Closed-form bounds for a C₁₃H₁₃ radical with one hexagon in the Hubbard model

The molecule is C₁₃H₁₃, with the SMILES [CH2]C1=CC(C=CC=C)=CC(=C)C1=C. Its 13 carbons, numbered in that order, have one π orbital each, and the 13 bonds are 1–2–…–8, 9–10–11, 12–13, 2–12, 4–9 and 10–12. The Hamiltonian is H = −t Σ hᵢⱼ + U Σ nᵢ↑nᵢ↓, where hᵢⱼ = Σσ (c†ᵢσ cⱼσ + h.c.) hops along a bond. Here t = 1 and U = 4, so energies are in units of t.

We bracket E₀, the lowest energy of this finite lattice model with 13 π electrons, from the bond graph and its spectrum. Working figures are rounded, while bounds come from interval arithmetic.

Bounds are rounded outwards (lower ones down, upper ones up), and working figures to the nearest. Gaps and percentages come from the printed bounds.

The graph is bipartite, with the seven atoms 1, 3, 5, 7, 9, 11 and 12 on one sublattice and six on the other, so by Lieb's theorem the ground state has spin 1/2. Its adjacency matrix A has one zero eigenvalue, and the others are ±x, where y = x² solves y⁶ − 13y⁵ + 61y⁴ − 129y³ + 122y² − 42y + 4 = 0. So x = 2.3256, 1.7869, 1.4142, 1.3536, 0.6427 and 0.3912. Dropping the repulsion gives E₀ ≥ −2Σx ≥ −15.829.

At half filling the repulsion equals 2Σ(nᵢ − 1)². Shared equally among each atom's bonds, it leaves 13 dimers, whose lowest states are singlets at w/2 − √(w²/4 + 4), with w the mean of 4/degree over the two ends.

degrees | bonds | w | energy ≥
1 and 2 | 1 | 3 | −1.0000
1 and 3 | 3 | 8/3 | −1.0704
2 and 2 | 2 | 2 | −1.2361
2 and 3 | 5 | 5/3 | −1.3334
3 and 3 | 2 | 4/3 | −1.4416

These add up to −16.2336, worse than dropping the repulsion. Give each atom all of its repulsion and half of each hop. Its d neighbours act as one orbital with hopping √d/2, so that star's lowest energy is 1 − √(1 + d). With four of degree 1, five of degree 2 and four of degree 3, E₀ ≥ −4×0.4143 − 5×0.7321 − 4×1.0000 = −9.3177.

Langer and Mattis's bound splits H − 13 by spin, into two copies of Tσ + Σsᵢ(nᵢσ − ½), where Tσ is one spin's hopping and sᵢ = 2nᵢ,−σ − 1 = ±1 is conserved. With s the diagonal matrix of those signs, each is at least −½tr√(A² + 1 − (As + sA)). Changing sign on one sublattice reverses only the last term, so by concavity it can be dropped:
E₀ ≥ 13 − tr√(A² + 1) ≈ 13 − 2(2.5315 + 2.0477 + 1.7320 + 1.6829 + 1.1887 + 1.0738) − 1 = −8.5132, and the certified bound is E₀ ≥ −8.514.

For upper bounds, let the two spins fill the negative levels of −A with opposite staggered potentials ±Δ. At Δ = 1.6, with ω = √(x² + Δ²), each eigenvalue ±x contributes −x²/ω to the hopping energy and Δ/ω to the total staggered moment.

x | eigenvalues | ω | x²/ω | Δ/ω
2.3256 | 2 | 2.8228 | 1.9160 | 0.5668
1.7869 | 2 | 2.3985 | 1.3313 | 0.6671
1.4142 | 2 | 2.1354 | 0.9366 | 0.7493
1.3536 | 2 | 2.0958 | 0.8742 | 0.7634
0.6427 | 2 | 1.7243 | 0.2396 | 0.9279
0.3912 | 2 | 1.6471 | 0.0929 | 0.9714
0.0000 | 1 | 1.6000 | 0.0000 | 1.0000

The hopping energy is −10.7812, and the moment per atom is m = 0.79168. Each atom's double occupancy is (1 − mᵢ²)/4, and uneven moments only lower the total, so this spin-density wave's repulsion is at most 13(1 − m²) ≈ 4.8522, and E₀ ≤ −5.928. A self-consistent unrestricted determinant reaches −6.001, with |n↑ − n↓| = 0.88 (1, 8, 11, 13), 0.78 (3, 5, 9), 0.77 (6), 0.76 (7), 0.68 (2, 10, 12) and 0.67 (4) on the atoms in brackets.

A product of singlets puts the six-electron ground state on the hexagon {2, 3, 4, 9, 10, 12} (at most −3.6687) and the two-electron one on 5–6 and 7–8 (2 − √8 = −0.8284 each), and leaves one electron on each of atoms 1, 11 and 13. The other five bonds average to zero, so E₀ ≤ −5.325.

With the unrestricted determinant, −8.514 ≤ E₀ ≤ −6.001, a gap of 42% of that state's binding energy from separate atoms. The ground state is also a trial state at any other U′, with energy E₀ + (U′ − 4)D, where D = Σ⟨nᵢ↑nᵢ↓⟩. Langer and Mattis's bound is −13.220 at U′ = 1 and −3.714 at U′ = 13, so (−3.714 + 6.001)/9 ≤ D ≤ (−6.001 + 13.220)/3. The mean double occupancy D/13 therefore lies between 0.019 and 0.186.